Cutting the anion of Schlenk's hydrocarbon into fragments: lower bounds in the Hubbard model

The neutral parent is C₃₂H₂₄, with the SMILES c1ccc([C](c2ccccc2)c2cccc([C](c3ccccc3)c3ccccc3)c2)cc1. Its 32 carbons, numbered in that order, have one π orbital each, and the 36 bonds are 1–2–…–11, 12–13–…–23, 24–25–26–27–28–29, 31–32, 1–32, 4–31, 5–12, 6–11, 12–30, 16–30, 17–24, 18–23 and 24–29. The Hamiltonian is H = −t Σ hᵢⱼ + U Σ nᵢ↑nᵢ↓, where hᵢⱼ = Σσ (c†ᵢσ cⱼσ + h.c.) hops along a bond. Here t = 1 and U = 4, so energies are in units of t.

We bound E₀, the lowest energy of this finite lattice model with 33 π electrons, using interacting pieces of at most six atoms.

Bounds are rounded outwards (lower ones down, upper ones up). Gaps and percentages come from the printed numbers.

From above, the best determinant found gives −13.581 and a matrix-product state of bond dimension 300 gives E₀ ≤ −17.815, with a hopping energy of −35.4. For a lower bound, put xᵢ = nᵢ − 1 and qᵢ = xᵢ²/2. Since Σxᵢ = 1, the on-site terms equal 4Σqᵢ + 2, and any multiple μ(Σxᵢ − 1) can be subtracted. If H is cut into pieces, E₀ is at least the sum of their lowest eigenvalues, each taken over all electron numbers N and spins S (Anderson's bound).

Start with the bonds. Each term is shared equally among those of the 36 pieces that contain it. Here μ = 2.4, which leaves a constant of 4.4. Like pieces share a row.

piece | how many | N, S | energy ≥
−h₁₂ + 2(q₁ + q₂) − 1.2(x₁ + x₂) | 18 | 2, 0 | −1.237
−h₃₄ + 2q₃ + (4/3)q₄ − 1.2x₃ − 0.8x₄ | 12 | 2, 0 | −1.350
−h₄₅ + (4/3)(q₄ + q₅) − 0.8(x₄ + x₅) | 6 | 2, 0 | −1.442

So E₀ ≥ 4.4 − 18×1.237 − 12×1.350 − 6×1.442 = −42.718. The pieces' ground states disagree: ⟨q₃⟩ is 0.138 in {2, 3} but 0.158 in {3, 4} (the symmetry-averaged trial state has 0.115). Moving a little of a term to the piece where it contributes the higher energy raises the sum.

The next table tunes the shares, then adds a free-electron piece that spans the whole graph (its minimum is −Σ|one-electron levels|), and then lets overlapping pieces trade terms Sᵢ·Sⱼ, xᵢxⱼ and longer hops that cancel in the sum. Each entry has its own tuned μ. A linking piece is a bond that those rings miss, with its neighbours if that makes at most six.

pieces | how many | atoms in each | equal | tuned | free piece | trades | gap/hopping energy | seconds
bonds | 36 | 2 | −42.64 | −42.54 | −32.81 | −32.81 | 42% | 1.6
stars (an atom and its neighbours) | 32 | 3–4 | −25.37 | −22.74 | −22.74 | −22.44 | 13% | 3.5
connected triples | 48 | 3 | −27.66 | −25.61 | −24.87 | −24.73 | 20% | 5.0
hexagons with linking pieces | 11 | 6 | −21.95 | −19.90 | −19.90 | −19.53 | 4.8% | 28
connected sets of four | 74 | 4 | −27.56 | −21.78 | −21.78 | −21.05 | 9.1% | 16
bonds with all their neighbours | 36 | 4–6 | −24.85 | −21.27 | −21.27 | −20.48 | 7.5% | 28

For the hexagons with linking pieces, the three steps remove 50%, 0% and 9% of the equal shares' gap.

Here is a whole certificate on the hexagons with linking pieces, with the shares from the column “tuned” rounded. Here μ = 1, which leaves a constant of 3. Copies are images under the symmetries of H. A piece's slack is its mean in the symmetry-averaged trial state less its bound.

piece | copies | N, S | energy ≥ | slack
−(h₁₂ + h₁,₃₂ + h₂₃ + h₃₁,₃₂) − 0.65(h₃₄ + h₄,₃₁) + 4(q₁ + q₂ + q₃₂) + 3.7(q₃ + q₃₁) + 1.2q₄ − (x₁ + x₂ + x₃₂) − 0.9(x₃ + x₃₁) − 0.7x₄ | 4 | 6, 0 | −3.331 | 0.122
−0.35(h₃₄ + h₄,₃₁) − 0.6h₄₅ − 0.2(h₅₆ + h₅,₁₂) + 0.3(q₃ + q₃₁) + 2.5q₄ + 1.3q₅ + 0.15q₆ + 0.1q₁₂ − 0.1(x₃ + x₃₁) − 0.2x₄ − 0.35x₅ − 0.05(x₆ + x₁₂) | 4 | 8, 0 | −1.141 | 0.258
−0.2(h₄₅ + h₅₆) − 0.6h₅,₁₂ − 0.4h₁₂,₁₃ − 0.5h₁₂,₃₀ + 0.15(q₄ + q₆) + 1.4q₅ + 2.65q₁₂ + 0.3q₁₃ + 0.6q₃₀ − 0.05(x₄ + x₆) − 0.3(x₅ + x₁₂) − 0.1x₁₃ − 0.15x₃₀ | 2 | 8, 0 | −1.252 | 0.248
−0.6(h₁₂,₁₃ + h₁₅,₁₆) − 0.5(h₁₂,₃₀ + h₁₆,₃₀) − (h₁₃,₁₄ + h₁₄,₁₅) + 1.15(q₁₂ + q₁₆) + 3.7(q₁₃ + q₁₅) + 4q₁₄ + 2.8q₃₀ − 0.6(x₁₂ + x₁₆) − 0.9(x₁₃ + x₁₅) − x₁₄ − 0.7x₃₀ | 1 | 7, 1/2 | −2.637 | 0.196

So E₀ ≥ 3 − 4×3.331 − 4×1.141 − 2×1.252 − 2.637 = −20.029. The slacks of all copies add up to 2.212, which is this certificate's gap up to rounding, and 47% of that lies in the piece on {3, 4, 5, 6, 12, 31} and its images. The best entry in the table of all the cuts gives −19.53 ≤ E₀ ≤ −17.815.